# A lower bound from sets of anticommuting Pauli strings: the π electrons of formaldoxime with its C–N–O angle at 75°

Formaldoxime (CH₃NO, SMILES C=NO), with its C–N–O angle set to 75°. Bond lengths in Å: C–N 1.26. We keep 4 electrons in 3 atom-centred combinations of RHF/cc-pVDZ orbitals, and freeze the other 20. They are 1 = p(C), 2 = p(N), 3 = p(O). Only the Coulomb integrals (pp|qq) are kept, and the mean field of the others is included in h.

H = Σ h_pq E_pq + ½ Σ (pq|rs) (E_pq E_rs − δ_qr E_ps), where E_pq = a†_p↑ a_q↑ + a†_p↓ a_q↓. It is defined by these rounded integrals, in units of 5 millihartree, with h_pq = h_qp and (pq|rs) = (qp|rs) = (rs|pq). Any others are zero.
h11 = −266, h22 = −323, h33 = −394, h12 = −32, h13 = −12, h23 = −21
(11|11) = 124, (11|22) = 73, (11|33) = 59, (22|22) = 148, (22|33) = 68, (33|33) = 157

Proved bounds are rounded outwards, and the gaps between them come from the printed numbers. Means, estimates and other approximate numbers below are rounded one at a time, so a list of them can miss its exact total in the last digit, and one that shows as zero may just be small. The bounds and gains that are used to compare choices come from unrounded coefficients, so a proof with rounded ones can differ from them. Choices that are combined are tuned again together, so their gains do not simply add.

The aim is to bound the lowest energy E with two up and two down electrons from below, mainly by using which terms of H anticommute.

## Pauli strings

Give each spin orbital a qubit, and write a string as its 3 up qubits, a dot and its 3 down qubits. The Jordan–Wigner mapping turns an occupation into (1 − Z)/2, and a hop a†_p a_q + a†_q a_p into (XZ…ZX + YZ…ZY)/2, running from p to q. With fixed numbers of up and down electrons, exchanging X and Y in a half that has an even number of each, as all of ours do, leaves a string's mean unchanged, and so does exchanging the two halves, in a ground state that is even or odd under reversing all spins. So we may add up the coefficients of such equivalent strings, and later use whichever of them is convenient. Then E is the mean, in that ground state, of
−675.75 + 72 ZII·III + 108 IZI·III + 188.5 IIZ·III + 36.5 ZZI·III + 29.5 ZIZ·III + 31 ZII·ZII + 36.5 ZII·IZI + 29.5 ZII·IIZ + 34 IZZ·III + 37 IZI·IZI + 34 IZI·IIZ + 39.25 IIZ·IIZ − 64 XXI·III − 24 XZX·III − 42 IXX·III

Each string P has P² = 1, so 1 ± P = (1 ± P)²/2 is a square. Bounding every string by itself gives E ≥ −675.75 − 805.75 = −1481.5.

## A trial state

H is small enough to diagonalize numerically, so we use the ground state and its energy to choose a short trial state, allowing up to nine configurations and 36 determinants in all. For an upper bound, mix these configurations, where |↑↓2⟩ means a†_1↑ a†_2↓ a†_3↑ a†_3↓ acting on the vacuum, and so on:
φ1 = |↑↓2⟩ − |↓↑2⟩
φ2 = |022⟩
φ3 = |202⟩
φ4 = |↑2↓⟩ − |↓2↑⟩
The determinant |↑↓2⟩ has the energy −266 − 323 − 2·394 + 157 + 73 + 2·59 + 2·68 = −893. By the Slater–Condon rules, the lower triangle of ⟨φi|H + 893|φj⟩ is
φ1: 0
φ2: −64, 36
φ3: −64, 0, 90
φ4: 42, −24, 0, 152
Take ψ = 10 φ1 + 8 φ2 + 5 φ3 − φ4. Then ⟨ψ|H + 893|ψ⟩ = −12390 and ⟨ψ|ψ⟩ = 291, so E ≤ −893 − 12390/291 ≤ −935.57.

## Using the numbers of electrons

A term c P wastes |c| + c ⟨P⟩, which we work out, like the later slacks and sums of squares, from unrounded means. In ψ, the strings with only Z waste about 474.7, and the others waste 71.3. But the numbers of electrons are fixed, so
M↑ = 1 + ZII·III + IZI·III + IIZ·III
is zero. So we can add ½ (M B + B M) for any B, which is the product M B without the pairs of strings that anticommute. Each string in B adds its coefficient to all its products with a single Z, so it can reduce several of them at once. We can also subtract a product (1 ± P)(1 ± P′) of commuting strings, which is a square, and wastes little if one factor nearly vanishes in ψ. We let B have a constant, each single Z and each hop with a nonzero (pq|rr), and allow every product in which P and P′ are single Z, or are ZZ that share a Z. We expect good multiples to cancel the strings whose signs are wrong for ψ, and to leave large ones with the right sign, as the next step will need those. To find the multiples, we don't use ψ, but look ahead, and tune them for a high bound together with sets of anticommuting strings of any size, with a small penalty on the products. We keep those multiples throughout, though others may suit single strings or pairs better. With multiples that were tuned numerically, together with anticommuting sets, adding
M↑ (−45.5 − 4.5 ZII·III − 12 IZI·III − 22 IIZ·III − 22 III·ZII − 26.5 III·IZI − 7.5 III·IIZ)
and subtracting
10.5(1 + IZI·III)(1 + III·IZI) + 31.75(1 + IIZ·III)(1 + III·IIZ)
leaves the constant −802 and these strings.

| string | coefficient | mean in ψ |
| --- | --- | --- |
| IZI·III | 3 | −0.14 |
| IIZ·III | 50 | −0.99 |
| ZZI·III | 20 | −0.99 |
| ZIZ·III | 3 | −0.14 |
| ZII·ZII | 9 | −0.39 |
| ZII·IZI | −12 | 0.38 |
| XXI·III | −64 | 0.89 |
| XZX·III | −24 | −0.05 |
| IXX·III | −42 | 0.07 |

The products waste about 3.6. Now the strings with only Z waste about 18.6 and the others 71.3, and bounding each by itself gives E ≥ −802 − 227 = −1029.

## Pairs of anticommuting strings

Two strings anticommute when the number of places at which they have different letters, neither of them I, is odd. If all the strings in A = Σ c P anticommute with each other, their cross terms cancel and A² = Σ c². So for any r ≥ √(Σ c²), r + A ≥ (r + A)²/2r ≥ 0, and the whole set costs r in place of Σ |c|. We take r to be that root, rounded up. A small term x that joins a large term z then adds only about x²/2z. So we expect a string whose mean is small to do best with a partner that is large and already has the right sign. A large string can be divided among several sets, and it is best divided in proportion to the sizes of its partners.

Searching numerically through the 16 inequivalent pairs for the best bound, and then dropping any that add little, gives these.

| set | r | slack in ψ |
| --- | --- | --- |
| 3 IZI·III − 3.8 XXI·III | 4.85 | 1.03 |
| 3 ZIZ·III − 3.8 XXI·III | 4.85 | 1.03 |
| 9 ZII·ZII − 11.3 XXI·III | 14.45 | 0.86 |
| −12 ZII·IZI − 15.1 XXI·III | 19.29 | 1.22 |
| −30 XXI·III − 24 XZX·III | 38.42 | 12.94 |
| 50 IIZ·III − 30 IXX·III | 58.31 | 6.59 |
| 20 ZZI·III − 12 IXX·III | 23.33 | 2.64 |

Hence E ≥ −802 − 4.85 − 4.85 − 14.45 − 19.29 − 38.42 − 58.31 − 23.33 = −965.5.

## Larger sets

The same square shows that the means of anticommuting strings obey the uncertainty relation Σ ⟨P⟩² ≤ 1. The bound above, with its best shares, would be reached if each string had the mean −c/r of its set, or ±1 outside any set. A larger set can help only if those means break the relation. Repeat the numerical search, with sets of any size. Its result includes six larger sets. The table has the three with the largest r, and for comparison four random sets, cut to their three largest strings. The last column is what each would add alone to the pairs' bound (computed, not proved).

| source | strings | means that reach the bound | their sum of squares | the same sum in ψ | gain |
| --- | --- | --- | --- | --- | --- |
| the search | IIZ·III, XZX·III, IXX·III | −0.86, 0.62, 0.51 | 1.39 | 0.99 | 7.6 |
| the search | ZII·IZI, III·XXI, III·IYY | 0.62, 0.78, 0.51 | 1.26 | 0.95 | 2.4 |
| the search | ZZI·III, XZX·III, IXX·III | −0.86, 0.62, 0.51 | 1.39 | 0.99 | 4.1 |
| random | IZI·III, XXI·III, IYY·III | −0.62, 0.78, 0.51 | 1.26 | 0.82 | 0.7 |
| random | ZIZ·III, XXI·III, IYY·III | −0.62, 0.78, 0.51 | 1.26 | 0.82 | 0.7 |
| random | ZII·ZII, XXI·III, XZX·III | −0.62, 0.78, 0.62 | 1.39 | 0.95 | 4.4 |
| random | ZII·IZI, XXI·III, XZX·III | 0.62, 0.78, 0.62 | 1.39 | 0.95 | 5.4 |

In full, that search gives these sets.

| set | r | slack in ψ |
| --- | --- | --- |
| 9 ZII·ZII − 19.1 XXI·III − 5.3 XZX·III | 21.77 | 1.50 |
| 50 IIZ·III − 13.4 XZX·III − 18 IXX·III | 54.81 | 4.65 |
| 20 ZZI·III − 5.3 XZX·III − 7.2 IXX·III | 21.91 | 1.84 |
| 3 IZI·III − 7.5 XXI·III − 2.8 IYY·III | 8.55 | 1.23 |
| 3 ZIZ·III − 7.5 XXI·III − 2.8 IYY·III | 8.55 | 1.23 |
| −12 ZII·IZI − 29.9 III·XXI − 11.2 III·IYY | 34.11 | 2.05 |

Hence E ≥ −802 − 21.77 − 54.81 − 21.91 − 8.55 − 8.55 − 34.11 = −951.7.

## Result

So −951.70 ≤ E ≤ −935.57 is proved for this Hamiltonian. The window is 16.13 wide (about 81 millihartree). Diagonalizing in floating point gives E ≈ −935.61, which isn't part of the proof.

# The same method for one N–N π bond and two lone pairs of the singlet [N]NO

The singlet H₂N₂O (SMILES [N]NO, with its heavy atoms numbered from the left). It lies in the xy plane. Bond lengths in Å: N1–N2 1.14. We keep 6 electrons in 4 localized RHF/6-31G orbitals, and freeze the other 18. Filled in the mean field: 1 = sp(N1), 2 = πz(N1–N2), 3 = p(N1). Empty: 4 = πz*(N1–N2). Only the repulsion integrals that round to at least 30 millihartree in size are kept, and the mean field of the others is included in h.

H = Σ h_pq E_pq + ½ Σ (pq|rs) (E_pq E_rs − δ_qr E_ps), where E_pq = a†_p↑ a_q↑ + a†_p↓ a_q↓. It is defined by these rounded integrals, in units of 10 millihartree, with h_pq = h_qp and (pq|rs) = (qp|rs) = (rs|pq). Any others are zero.
h11 = −336, h22 = −290, h33 = −307, h44 = −287, h24 = −36
(11|11) = 76, (11|22) = 42, (11|33) = 59, (11|44) = 58, (22|22) = 58, (22|33) = 45, (22|44) = 53, (33|33) = 60, (33|44) = 54, (44|44) = 62
(12|12) = 3, (13|13) = 9, (14|14) = 9, (24|24) = 15
(11|24) = 15, (22|24) = −7, (33|24) = 9, (44|24) = 6
(12|14) = 5

The aim is to bound the lowest energy E with three up and three down electrons from below, mainly by using which terms of H anticommute.

## Pauli strings

Give each spin orbital a qubit, and write a string as its 4 up qubits, a dot and its 4 down qubits. With fixed numbers of up and down electrons, exchanging X and Y in a half that has an even number of each, as all of ours do, leaves a string's mean unchanged, and so does exchanging the two halves, in a ground state that is even or odd under reversing all spins. So we may add up the coefficients of such equivalent strings, and later use whichever of them is convenient. Then E is the mean, in that ground state, of
−863 + 149.5 ZIII·IIII + 130 IZII·IIII + 123.5 IIZI·IIII + 103 IIIZ·IIII + 19.5 ZZII·IIII + 25 ZIZI·IIII + 24.5 ZIIZ·IIII + 19 ZIII·ZIII + 21 ZIII·IZII + 29.5 ZIII·IIZI + 29 ZIII·IIIZ + 22.5 IZZI·IIII + 19 IZIZ·IIII + 14.5 IZII·IZII + 22.5 IZII·IIZI + 26.5 IZII·IIIZ + 27 IIZZ·IIII + 15 IIZI·IIZI + 27 IIZI·IIIZ + 15.5 IIIZ·IIIZ − 9 IXIX·IIII − 30 IXZX·IIII − 10 ZXZX·IIII − 15 IXZX·ZIII + 7 IXZX·IZII − 9 IXZX·IIZI − 6 IXZX·IIIZ + 3 XXII·XXII + 10 XXII·XZZX + 9 XZXI·XZXI + 9 XZZX·XZZX + 15 IXZX·IXZX

Bounding every string by itself gives E ≥ −863 − 995 = −1858.

## A trial state

H is small enough to diagonalize numerically, so we use the ground state and its energy to choose a short trial state, allowing up to nine configurations and 36 determinants in all. For an upper bound, mix these configurations, where |2220⟩ means a†_1↑ a†_1↓ a†_2↑ a†_2↓ a†_3↑ a†_3↓ acting on the vacuum, and so on:
φ1 = |2220⟩
φ2 = |2022⟩
φ3 = |0222⟩
The determinant |2220⟩ has the energy −2·336 − 2·290 − 2·307 + 76 + 58 + 60 + 4·42 + 4·59 + 4·45 − 2·3 − 2·9 = −1112. By the Slater–Condon rules, the lower triangle of ⟨φi|H + 1112|φj⟩ is
φ1: 0
φ2: 15, 98
φ3: 9, 3, 102
Take ψ = 20 φ1 − 3 φ2 − 2 φ3. Then ⟨ψ|H + 1112|ψ⟩ = −1194 and ⟨ψ|ψ⟩ = 413, so E ≤ −1112 − 1194/413 ≤ −1114.89.

## Using the numbers of electrons

A term c P wastes |c| + c ⟨P⟩, which we work out, like the later slacks and sums of squares, from unrounded means. In ψ, the strings with only Z waste about 617.1, and the others waste 126.0. But the numbers of electrons are fixed, so
M↑ = 2 + ZIII·IIII + IZII·IIII + IIZI·IIII + IIIZ·IIII
is zero. So we can add ½ (M B + B M) for any B, which is the product M B without the pairs of strings that anticommute. With multiples that were tuned numerically, together with anticommuting sets, adding
M↑ (−61.25 − 12.25 ZIII·IIII − 7.25 IZII·IIII − 15.25 IIZI·IIII − 11.75 IIIZ·IIII − 16.75 IIII·ZIII − 14.25 IIII·IZII − 14.75 IIII·IIZI − 12.25 IIII·IIIZ + 9 IXZX·IIII + 6 IIII·IXZX)
and subtracting
0.5(1 + ZIII·IIII)(1 + IIII·ZIII) + 0.25(1 + IZII·IIII)(1 + IIII·IZII) + 0.25(1 + IIZI·IIII)(1 + IIII·IIZI) + 3.25(1 − IIIZ·IIII)(1 − IIII·IIIZ) + 1.75(1 − ZIZI·IIII)(1 + ZIII·ZIII)
leaves the constant −1038 and these strings.

| string | coefficient | mean in ψ |
| --- | --- | --- |
| ZIII·IIII | 29.25 | −0.98 |
| IZII·IIII | 25.25 | −0.96 |
| IIZI·IIII | 1.75 | −1.00 |
| IIIZ·IIII | 0.25 | 0.94 |
| ZIZI·IIII | −0.75 | 0.98 |
| ZIIZ·IIII | 0.5 | −0.96 |
| ZIII·IZII | −10 | 0.94 |
| ZIII·IIZI | −0.25 | 0.98 |
| IZII·IIZI | −6.5 | 0.96 |
| ZXZX·IIII | −1 | 0.00 |
| IXZX·ZIII | −9 | 0.00 |
| IXZX·IZII | 13 | 0.00 |
| IXZX·IIZI | −3 | 0.00 |
| XXII·XXII | 3 | 0.03 |
| XXII·XZZX | 10 | 0.00 |
| XZXI·XZXI | 9 | 0.00 |
| XZZX·XZZX | 9 | −0.19 |
| IXZX·IXZX | 15 | −0.29 |

The products waste about 0.5. Now the strings with only Z waste about 3.1 and the others 66.0, and bounding each by itself gives E ≥ −1038 − 146.5 = −1184.5.

## Pairs of anticommuting strings

Searching numerically through the 78 inequivalent pairs for the best bound, and then dropping any that add little, gives these.

| set | r | slack in ψ |
| --- | --- | --- |
| 0.9 IZII·IIII − ZXZX·IIII | 1.35 | 0.49 |
| 7.8 IZII·IIII − 9 IXZX·ZIII | 11.91 | 4.45 |
| 11.35 IZII·IIII + 13 IXZX·IZII | 17.26 | 6.40 |
| 2.6 IZII·IIII − 3 IXZX·IIZI | 3.97 | 1.48 |
| 2.6 IZII·IIII + 3 XXII·XXII | 3.97 | 1.57 |
| 11.05 ZIII·IIII + 10 XXII·XZZX | 14.91 | 4.07 |
| 1.75 IIZI·IIII + 1.6 XZXI·XZXI | 2.38 | 0.63 |
| 8.2 ZIII·IIII + 7.4 XZXI·YZYI | 11.05 | 3.01 |
| 10 ZIII·IIII + 9 XZZX·YZZY | 13.46 | 1.91 |
| −10 ZIII·IZII + 9.1 IXZX·IYZY | 13.53 | 1.52 |
| −6.5 IZII·IIZI + 5.9 IXZX·IYZY | 8.78 | 0.85 |

That leaves, outside any set,
0.25 IIIZ·IIII − 0.75 ZIZI·IIII + 0.5 ZIIZ·IIII − 0.25 ZIII·IIZI
whose sizes add up to 1.75, with a slack of about 0.53 in ψ.
Hence E ≥ −1038 − 1.35 − 11.91 − 17.26 − 3.97 − 3.97 − 14.91 − 2.38 − 11.05 − 13.46 − 13.53 − 8.78 − 1.75 = −1142.32.

## Larger sets

Repeat the numerical search, with sets of any size. Its result includes five larger sets. The table has the three with the largest r, and for comparison four random sets, cut to their three largest strings. The last column is what each would add alone to the pairs' bound (computed, not proved).

| source | strings | means that reach the bound | their sum of squares | the same sum in ψ | gain |
| --- | --- | --- | --- | --- | --- |
| the search | IZII·IIII, IXZX·IZII, XXII·XXII, YYII·XZZX, IXZX·IYZY | −0.66, −0.75, −0.75, −0.67, −0.67 | 2.47 | 1.00 | 8.4 |
| the search | ZIII·IIII, XXII·XZZX, XZXI·YZYI, XZZX·XZZX | −0.74, −0.67, −0.67, −0.67 | 1.90 | 1.00 | 6.7 |
| the search | ZIII·IZII, ZIII·IXZX, XXII·YZZY, XZXI·XZXI, XZZX·YZZY | 0.74, 0.75, −0.67, −0.67, −0.67 | 2.46 | 0.92 | 4.7 |
| random | IZII·IIZI, YYII·XZZX, XZXI·XZXI | 0.74, −0.67, −0.67 | 1.45 | 0.91 | 0.7 |
| random | IXZX·ZIII, IZII·IXZX, YZZY·XZZX | 0.75, −0.75, −0.67 | 1.59 | 0.04 | 1.4 |
| random | IXZX·ZIII, XXII·XZZX, XZXI·YZYI | 0.75, −0.67, −0.67 | 1.47 | 0.00 | 1.0 |
| random | IXZX·IZII, YYII·XZZX, YZZY·YYII | −0.75, −0.67, −0.67 | 1.47 | 0.00 | 1.0 |

In full, that search gives these sets.

| set | r | slack in ψ |
| --- | --- | --- |
| −4.2 IZII·IIZI − 3 IXZX·IIZI + 0.4 YYII·XXII + 0.6 YYII·XZZX + 0.9 XZXI·XZXI | 5.29 | 1.28 |
| −2.3 IZII·IIZI − 1.6 IXZX·ZIII + 0.2 XXII·XXII + 0.3 XXII·XZZX + 0.5 XZXI·YZYI | 2.87 | 0.68 |
| 29.25 ZIII·IIII + 3.6 XXII·XZZX + 5.3 XZXI·YZYI + 6.3 XZZX·XZZX | 30.6 | 0.70 |
| −10 ZIII·IZII − 7.4 ZIII·IXZX + 1.5 XXII·YZZY + 2.3 XZXI·XZXI + 2.7 XZZX·YZZY | 13.03 | 3.14 |
| 25.25 IZII·IIII + 13 IXZX·IZII + 2.4 XXII·XXII + 4 YYII·XZZX + 15 IXZX·IYZY | 32.46 | 4.02 |

That leaves, outside any set,
1.75 IIZI·IIII + 0.25 IIIZ·IIII − 0.75 ZIZI·IIII + 0.5 ZIIZ·IIII − 0.25 ZIII·IIZI − ZXZX·IIII
whose sizes add up to 4.5, with a slack of about 1.53 in ψ.
Hence E ≥ −1038 − 5.29 − 2.87 − 30.6 − 13.03 − 32.46 − 4.5 = −1126.75.

## Result

So −1126.75 ≤ E ≤ −1114.89 is proved for this Hamiltonian. The window is 11.86 wide (about 119 millihartree). Diagonalizing in floating point gives E ≈ −1115.02, which isn't part of the proof.

# The same method for one C–O π bond and two lone pairs of methylketene with its C2–C3–O angle at 105°

Methylketene (C₃H₄O, SMILES CC=C=O, with its heavy atoms numbered from the left), with its C2–C3–O angle set to 105°. Its heavy atoms lie in the xy plane. Bond lengths in Å: C3–O 1.17. We keep 6 electrons in 4 localized RHF/6-31G orbitals, and freeze the other 24. Filled in the mean field: 1 = sp(O), 2 = π(C3–O), 3 = pz(O). Empty: 4 = π*(C3–O). Only the repulsion integrals that round to at least 30 millihartree in size are kept, and the mean field of the others is included in h.

H = Σ h_pq E_pq + ½ Σ (pq|rs) (E_pq E_rs − δ_qr E_ps), where E_pq = a†_p↑ a_q↑ + a†_p↓ a_q↓. It is defined by these rounded integrals, in units of 10 millihartree, with h_pq = h_qp and (pq|rs) = (qp|rs) = (rs|pq). Any others are zero.
h11 = −413, h22 = −326, h33 = −376, h44 = −285, h12 = 1, h24 = 77
(11|11) = 90, (11|22) = 54, (11|33) = 71, (11|44) = 54, (22|22) = 55, (22|33) = 54, (22|44) = 56, (33|33) = 75, (33|44) = 53, (44|44) = 59
(12|12) = 5, (13|13) = 10, (14|14) = 6, (24|24) = 19
(11|24) = −22, (22|24) = −5, (33|24) = −17
(12|14) = −5

The aim is to bound the lowest energy E with three up and three down electrons from below, mainly by using which terms of H anticommute.

## Pauli strings

Give each spin orbital a qubit, and write a string as its 4 up qubits, a dot and its 4 down qubits. With fixed numbers of up and down electrons, exchanging X and Y in a half that has an even number of each, as all of ours do, leaves a string's mean unchanged, and so does exchanging the two halves, in a ground state that is even or odd under reversing all spins. So we may add up the coefficients of such equivalent strings, and later use whichever of them is convenient. Then E is the mean, in that ground state, of
−1008.25 + 199.5 ZIII·IIII + 146.5 IZII·IIII + 165.5 IIZI·IIII + 105 IIIZ·IIII + 24.5 ZZII·IIII + 30.5 ZIZI·IIII + 24 ZIIZ·IIII + 22.5 ZIII·ZIII + 27 ZIII·IZII + 35.5 ZIII·IIZI + 27 ZIII·IIIZ + 27 IZZI·IIII + 18.5 IZIZ·IIII + 13.75 IZII·IZII + 27 IZII·IIZI + 28 IZII·IIIZ + 26.5 IIZZ·IIII + 18.75 IIZI·IIZI + 26.5 IIZI·IIIZ + 14.75 IIIZ·IIIZ + 2 XXII·IIII + 17 IXIX·IIII + 76 IXZX·IIII + 17 ZXZX·IIII + 22 IXZX·ZIII + 5 IXZX·IZII + 17 IXZX·IIZI + 5 XXII·XXII − 10 XXII·XZZX + 10 XZXI·XZXI + 6 XZZX·XZZX + 19 IXZX·IXZX

Bounding every string by itself gives E ≥ −1008.25 − 1214.25 = −2222.5.

## A trial state

H is small enough to diagonalize numerically, so we use the ground state and its energy to choose a short trial state, allowing up to nine configurations and 36 determinants in all. For an upper bound, mix these configurations, where |2220⟩ means a†_1↑ a†_1↓ a†_2↑ a†_2↓ a†_3↑ a†_3↓ acting on the vacuum, and so on:
φ1 = |2220⟩
φ2 = |2022⟩
φ3 = |0222⟩
The determinant |2220⟩ has the energy −2·413 − 2·326 − 2·376 + 90 + 55 + 75 + 4·54 + 4·71 + 4·54 − 2·5 − 2·10 = −1324. By the Slater–Condon rules, the lower triangle of ⟨φi|H + 1324|φj⟩ is
φ1: 0
φ2: 19, 80
φ3: 6, 5, 153
Take ψ = 50 φ1 − 11 φ2 − 2 φ3. Then ⟨ψ|H + 1324|ψ⟩ = −11588 and ⟨ψ|ψ⟩ = 2625, so E ≤ −1324 − 11588/2625 ≤ −1328.41.

## Using the numbers of electrons

A term c P wastes |c| + c ⟨P⟩, which we work out, like the later slacks and sums of squares, from unrounded means. In ψ, the strings with only Z waste about 696.4, and the others waste 197.7. But the numbers of electrons are fixed, so
M↑ = 2 + ZIII·IIII + IZII·IIII + IIZI·IIII + IIIZ·IIII
is zero. So we can add ½ (M B + B M) for any B, which is the product M B without the pairs of strings that anticommute. With multiples that were tuned numerically, together with anticommuting sets, adding
M↑ (−77.75 − 16.25 ZIII·IIII − 8.25 IZII·IIII − 20 IIZI·IIII − 5 IIIZ·IIII − 19.5 IIII·ZIII − 13.75 IIII·IZII − 17.5 IIII·IIZI − 9 IIII·IIIZ − 21 IXZX·IIII − 17 IIII·IXZX)
and subtracting
3(1 + ZIII·IIII)(1 + IIII·ZIII) + 1.25(1 + IIZI·IIII)(1 + IIII·IIZI) + 0.5(1 − IIIZ·IIII)(1 − IIII·IIIZ) + 1.5(1 − ZIII·IIZI)(1 − ZIII·IIIZ) + 5.25(1 + IZIZ·IIII)(1 + IZII·IIIZ)
leaves the constant −1224.75 and these strings.

| string | coefficient | mean in ψ |
| --- | --- | --- |
| ZIII·IIII | 44.25 | −1.00 |
| IZII·IIII | 24.75 | −0.91 |
| IIZI·IIII | 10.25 | −1.00 |
| IIIZ·IIII | 0.25 | 0.90 |
| ZIZI·IIII | −5.75 | 1.00 |
| ZIIZ·IIII | 2.75 | −0.91 |
| ZIII·IZII | −6.25 | 0.90 |
| IZZI·IIII | −1.25 | 0.91 |
| IZII·IIZI | −4.25 | 0.91 |
| XXII·IIII | 2 | 0.00 |
| IXIX·IIII | −4 | 0.00 |
| ZXZX·IIII | −4 | 0.00 |
| IXZX·ZIII | 5 | 0.00 |
| IXZX·IZII | −12 | 0.00 |
| IXZX·IIIZ | −17 | 0.00 |
| XXII·XXII | 5 | 0.02 |
| XXII·XZZX | −10 | 0.00 |
| XZXI·XZXI | 10 | 0.00 |
| XZZX·XZZX | 6 | −0.08 |
| IXZX·IXZX | 19 | −0.42 |

The products waste about 0.2. Now the strings with only Z waste about 4.3 and the others 85.7, and bounding each by itself gives E ≥ −1224.75 − 193.75 = −1418.5.

## Pairs of anticommuting strings

Searching numerically through the 112 inequivalent pairs for the best bound, and then dropping any that add little, gives these.

| set | r | slack in ψ |
| --- | --- | --- |
| −5.75 ZIZI·IIII + 2 XXII·IIII | 6.09 | 0.36 |
| 15.85 IZII·IIII − 13.6 IYZY·IIIZ | 20.89 | 6.50 |
| −4 IYIY·IIII − 5.3 IZII·IXZX | 6.65 | 6.65 |
| 5 IYZY·ZIII − 6.7 IZII·IXZX | 8.37 | 8.37 |
| −4 ZXZX·IIII − 3.4 IIIZ·IXZX | 5.25 | 5.25 |
| 8.8 ZIII·IIII + 5 XXII·XXII | 10.13 | 1.44 |
| 7.3 ZIII·IIII + 4.2 XZXI·XZXI | 8.43 | 1.15 |
| 10.25 IIZI·IIII + 5.8 XZXI·XZXI | 11.78 | 1.53 |
| 17.65 ZIII·IIII − 10 XZZX·YYII | 20.29 | 2.69 |
| 10.5 ZIII·IIII + 6 XZZX·YZZY | 12.1 | 1.17 |
| 8.9 IZII·IIII + 7.6 IYZY·IXZX | 11.71 | 0.45 |
| 2.75 ZIIZ·IIII + 2.4 IYZY·IXZX | 3.65 | 0.15 |
| −6.25 ZIII·IZII + 5.4 IYZY·IXZX | 8.26 | 0.34 |
| −4.25 IZII·IIZI + 3.6 IYZY·IXZX | 5.57 | 0.20 |

That leaves, outside any set,
0.25 IIIZ·IIII − 1.25 IZZI·IIII
whose sizes add up to 1.5, with a slack of about 0.59 in ψ.
Hence E ≥ −1224.75 − 6.09 − 20.89 − 6.65 − 8.37 − 5.25 − 10.13 − 8.43 − 11.78 − 20.29 − 12.1 − 11.71 − 3.65 − 8.26 − 5.57 − 1.5 = −1365.42.

## Larger sets

Repeat the numerical search, with sets of any size. Its result includes eight larger sets. The table has the three with the largest r, and for comparison four random sets, cut to their three largest strings. The last column is what each would add alone to the pairs' bound (computed, not proved).

| source | strings | means that reach the bound | their sum of squares | the same sum in ψ | gain |
| --- | --- | --- | --- | --- | --- |
| the search | ZIII·IIII, XXII·IIII, XZXI·XZXI, XZZX·YYII, XZZX·YZZY | −0.87, −0.33, −0.49, 0.49, −0.49 | 1.60 | 1.00 | 4.3 |
| the search | IZII·IIII, IXZX·IIIZ, YYII·XXII, XXII·XZZX, IXZX·IXZX | −0.76, 0.65, −0.49, 0.49, −0.65 | 1.91 | 1.00 | 8.6 |
| the search | IZII·IIII, IXZX·IZII, XXII·XXII, YYII·XZZX, IXZX·IYZY | −0.76, 0.80, −0.49, 0.49, −0.65 | 2.13 | 1.00 | 6.1 |
| random | ZIIZ·IIII, IYIY·IIII, XZXI·XZXI | −0.76, 0.60, −0.49 | 1.18 | 0.82 | 0.2 |
| random | ZIIZ·IIII, IYZY·ZIII, XZXI·XZXI | −0.76, −0.60, −0.49 | 1.18 | 0.82 | 0.2 |
| random | XXII·IIII, IYZY·ZIII, XZXI·XZXI | −0.33, −0.60, −0.49 | 0.71 | 0.00 | 0.0 |
| random | IIIZ·IXZX, YYII·YYII, XZZX·YZZY | 0.65, −0.49, −0.49 | 0.91 | 0.01 | 0.0 |

In full, that search gives these sets.

| set | r | slack in ψ |
| --- | --- | --- |
| 10.25 IIZI·IIII + 1.4 XZXI·XZXI | 10.35 | 0.10 |
| −2.1 IZII·IIZI − 4 IXIX·IIII + 0.4 YYII·XXII − 0.4 YYII·XZZX + 0.6 XZXI·XZXI | 4.6 | 2.70 |
| −2.15 IZII·IIZI − 4 ZXZX·IIII + 0.4 XXII·XXII − 0.4 XXII·XZZX + 0.6 XZXI·YZYI | 4.62 | 2.67 |
| −4.35 ZIII·IZII + 0.3 IIII·XXII + 5 ZIII·IYZY − 0.6 XXII·XZZX + 0.9 YZYI·XZXI + 0.7 XZZX·XZZX | 6.76 | 2.77 |
| 44.25 ZIII·IIII + 1.7 XXII·IIII + 6.5 XZXI·XZXI − 4.3 XZZX·YYII + 5 XZZX·YZZY | 45.25 | 0.75 |
| 12.55 IZII·IIII − 12.4 IXZX·IIIZ + 2 YYII·XXII − 1.8 XXII·XZZX + 8 IXZX·IXZX | 19.56 | 4.85 |
| 2.75 ZIIZ·IIII − 2.7 IXZX·IIIZ + 0.4 YYII·XXII − 0.4 XXII·XZZX + 1.8 IXZX·IXZX | 4.3 | 1.06 |
| −1.9 ZIII·IZII − 1.9 IIIZ·IXZX − 0.3 XXII·XZZX + 0.3 XZZX·YZZY + 1.3 IXZX·IXZX | 3.02 | 0.73 |
| 12.2 IZII·IIII − 12 IXZX·IZII + 1.8 XXII·XXII − 1.8 YYII·XZZX + 7.9 IXZX·IYZY | 19.02 | 4.66 |

That leaves, outside any set,
0.25 IIIZ·IIII − 5.75 ZIZI·IIII − 1.25 IZZI·IIII
whose sizes add up to 7.25, with a slack of about 0.61 in ψ.
Hence E ≥ −1224.75 − 10.35 − 4.6 − 4.62 − 6.76 − 45.25 − 19.56 − 4.3 − 3.02 − 19.02 − 7.25 = −1349.48.

## Result

So −1349.48 ≤ E ≤ −1328.41 is proved for this Hamiltonian. The window is 21.07 wide (about 211 millihartree). Diagonalizing in floating point gives E ≈ −1328.56, which isn't part of the proof.